24 strictly correlated dipoles in a harmonic dot

In the continuous plane, 24 dipoles have the angle-averaged density ρ of oscillator orbitals of unit length. By radial nodes and angular momentum, the occupations are 1 in (0, 0), 2 in (0, 1), 2 in (0, 2), 1 in (1, 0), 2 in (0, 3), 2 in (1, 1), 2 in (0, 4), 2 in (1, 2), 1 in (2, 0), 2 in (0, 5), 2 in (1, 3), 2 in (2, 1), 2 in (0, 6) and 1 in (1, 4). Pairs at distance d repel with w = 1/d³. V is the least mean repulsion of any plan, a joint distribution of the 24 positions with density ρ.

Bounds on V are rounded outwards (lower ones down, upper ones up), and percentages come from the printed numbers unless stated otherwise.

A first bound uses only ∫r²ρ = 1·1 + 2·2 + 2·3 + 1·3 + 2·4 + 2·4 + 2·5 + 2·5 + 1·5 + 2·6 + 2·6 + 2·6 + 2·7 + 1·7 = 112. As Σ_{i<j} d² = 24Σ|r_i|² − |Σr_i|², the mean d² of the 276 pairs is at most (2/23)·112 ≈ 9.74, and since w is falling and convex in d², V is at least 276 times w at that d²: V ≥ 9.0.

Upper bounds. The mean number N(r) within r is 1, 2, … at r = 0.557, 0.790, 0.977, 1.14, 1.28, 1.40, 1.51, 1.62, 1.73, 1.84, 1.94, 2.04, 2.15, 2.24, 2.34, 2.43, 2.53, 2.62, 2.72, 2.83, 2.95, 3.10, 3.31. Cut ρ into 2400 thin annuli of equal weight, deal them into 100 equally likely configurations, optimize each one's angles and rotate it at random. Placing dipoles at N(r) = t, 1 + t, 2 + t, … for 0 < t < 1 gives V ≤ 44.78, the zigzag t, 2 − t, 2 + t, 4 − t, 4 + t, … gives 44.34, and annealing the deal gives 44.04 (18 s).

Lower bounds. Suppose w ≥ g = u(r) + u(r′) + Σ_{l≤L} K_l(r, r′) cos lθ at all radii and mutual angles θ, where each kernel K_l is positive semidefinite. Summed over all pairs and self-pairs, its term is a sum of squared multipole moments, which average at least those of ρ (zero for l > 0). So V ≥ 23∫ρu + ½∬ρρK₀ − ½Σ∫ρK_l(r, r). A semidefinite program finds g in 22 radial splines, and interval arithmetic checks it everywhere, lowering it slightly where needed. Gaps to the best plan are relative to its repulsion:
L | unknowns | V ≥ | gap | time | g at r = r′ = 2
0 | 253 | 9.10 | 79% | 5 s | 0.0156
1 | 506 | 18.72 | 57% | 11 s | 0.0439 + 0.0570 cos θ
2 | 759 | 26.64 | 40% | 13 s | 0.0870 + 0.1452 cos θ + 0.0738 cos 2θ
3 | 1012 | 32.71 | 26% | 17 s | 0.1405 + 0.2419 cos θ + 0.1575 cos 2θ + 0.0712 cos 3θ
4 | 1265 | 37.00 | 16% | 16 s | 0.2013 + 0.3517 cos θ + 0.2555 cos 2θ + 0.1527 cos 3θ + 0.0632 cos 4θ
6 | 1771 | 41.73 | 5.2% | 25 s | 0.3217 + 0.5692 cos θ + 0.4410 cos 2θ + 0.3087 cos 3θ + 0.1935 cos 4θ + 0.1040 cos 5θ + 0.0412 cos 6θ
8 | 2277 | 43.33 | 1.6% | 42 s | 0.4059 + 0.7174 cos θ + 0.5726 cos 2θ + 0.4208 cos 3θ + 0.2890 cos 4θ + 0.1808 cos 5θ + 0.1003 cos 6θ + 0.0484 cos 7θ + 0.0154 cos 8θ
12 | 3289 | 43.66 | 0.86% | 84 s | 0.4360 + 0.7700 cos θ + 0.6189 cos 2θ + 0.4639 cos 3θ + 0.3255 cos 4θ + 0.2127 cos 5θ + 0.1280 cos 6θ + 0.0694 cos 7θ + 0.0323 cos 8θ + 0.0121 cos 9θ + 0.0031 cos 10θ + 0.0003 cos 11θ + 0.0001 cos 12θ

So 43.66 ≤ V ≤ 44.04. What follows is uncertified. In the best plan, multipole fluctuations account for 3% of the unrounded gap (l = 1), 4% (l = 2), 4% (l = 3), 4% (l = 4), 3% (l = 5), 5% (l = 6) and 2% (l = 7). The rest is any other l, w − g on the plan's pairs, and discretization.

The bound's derivative approximates the Kantorovich potential v = δV/δρ; a trap −v would balance the repulsion. The last three columns are averages over the best plan, for a dipole at r and for the count within r:
r | N(r) | ρ | v − v(3.7) | outward force | distance to nearest neighbour | count's variance
0.25 | 0.19 | 1.0 | 7.66 | 0.64 | 1.0 | 0.2
0.43 | 0.59 | 1.0 | 7.56 | 0.62 | 1.0 | 0.2
1 | 3.13 | 0.94 | 6.91 | 1.7 | 1.0 | 0.4
1.4 | 6.01 | 0.96 | 6.11 | 2.4 | 1.1 | 0.4
1.6 | 7.78 | 0.92 | 5.60 | 2.8 | 1.1 | 0.4
1.9 | 10.61 | 0.80 | 4.72 | 3.2 | 1.1 | 0.4
2.2 | 13.55 | 0.74 | 3.67 | 3.7 | 1.1 | 0.4
2.4 | 15.65 | 0.71 | 2.95 | 3.6 | 1.1 | 0.8
2.7 | 18.81 | 0.58 | 1.94 | 3.0 | 1.2 | 0.5
2.9 | 20.63 | 0.44 | 1.37 | 2.5 | 1.3 | 1.1
3.5 | 23.50 | 0.090 | 0.225 | 1.3 | 1.5 | 0.2
3.7 | 23.79 | 0.041 | 0 | 1.0 | 1.7 | 0.2

How closely the rounded series for g follow w at r = r′ = 2 (rounded and not yet lowered, they can slightly exceed it):
θ | w | L = 1 | L = 2 | L = 4 | L = 12
15° | 7.0263 | 0.0990 | 0.2912 | 0.9019 | 2.2158
30° | 0.9012 | 0.0933 | 0.2496 | 0.6020 | 0.8630
45° | 0.2788 | 0.0842 | 0.1897 | 0.2788 | 0.2662
60° | 0.1250 | 0.0724 | 0.1227 | 0.0651 | 0.1244
75° | 0.0693 | 0.0587 | 0.0607 | −0.0053 | 0.0674
90° | 0.0442 | 0.0439 | 0.0132 | 0.0090 | 0.0439
105° | 0.0313 | 0.0291 | −0.0145 | 0.0286 | 0.0310
120° | 0.0241 | 0.0154 | −0.0225 | 0.0188 | 0.0240
150° | 0.0173 | −0.0055 | −0.0018 | −0.0071 | 0.0174
180° | 0.0156 | −0.0131 | 0.0156 | 0.0156 | 0.0155

Each program's dual is a relaxed pair distribution. In any plan 24 + 2⟨Σ_{i<j} cos lθ⟩ is a mean square, but these distributions need to keep it nonnegative only for l ≤ L:
l | L = 1 | L = 2 | L = 4 | L = 12 | plan
1 | 0.1 | 0.3 | 0.1 | 0.1 | 0.3
2 | −519 | 0.4 | 1.5 | 0.2 | 0.2
3 | 90 | −504 | 1.5 | 1.5 | 1.7
4 | 551 | 109 | 1.3 | 7 | 6
5 | −84 | 66 | −444 | 3 | 1.7
6 | −473 | 506 | 131 | 1.5 | 2.9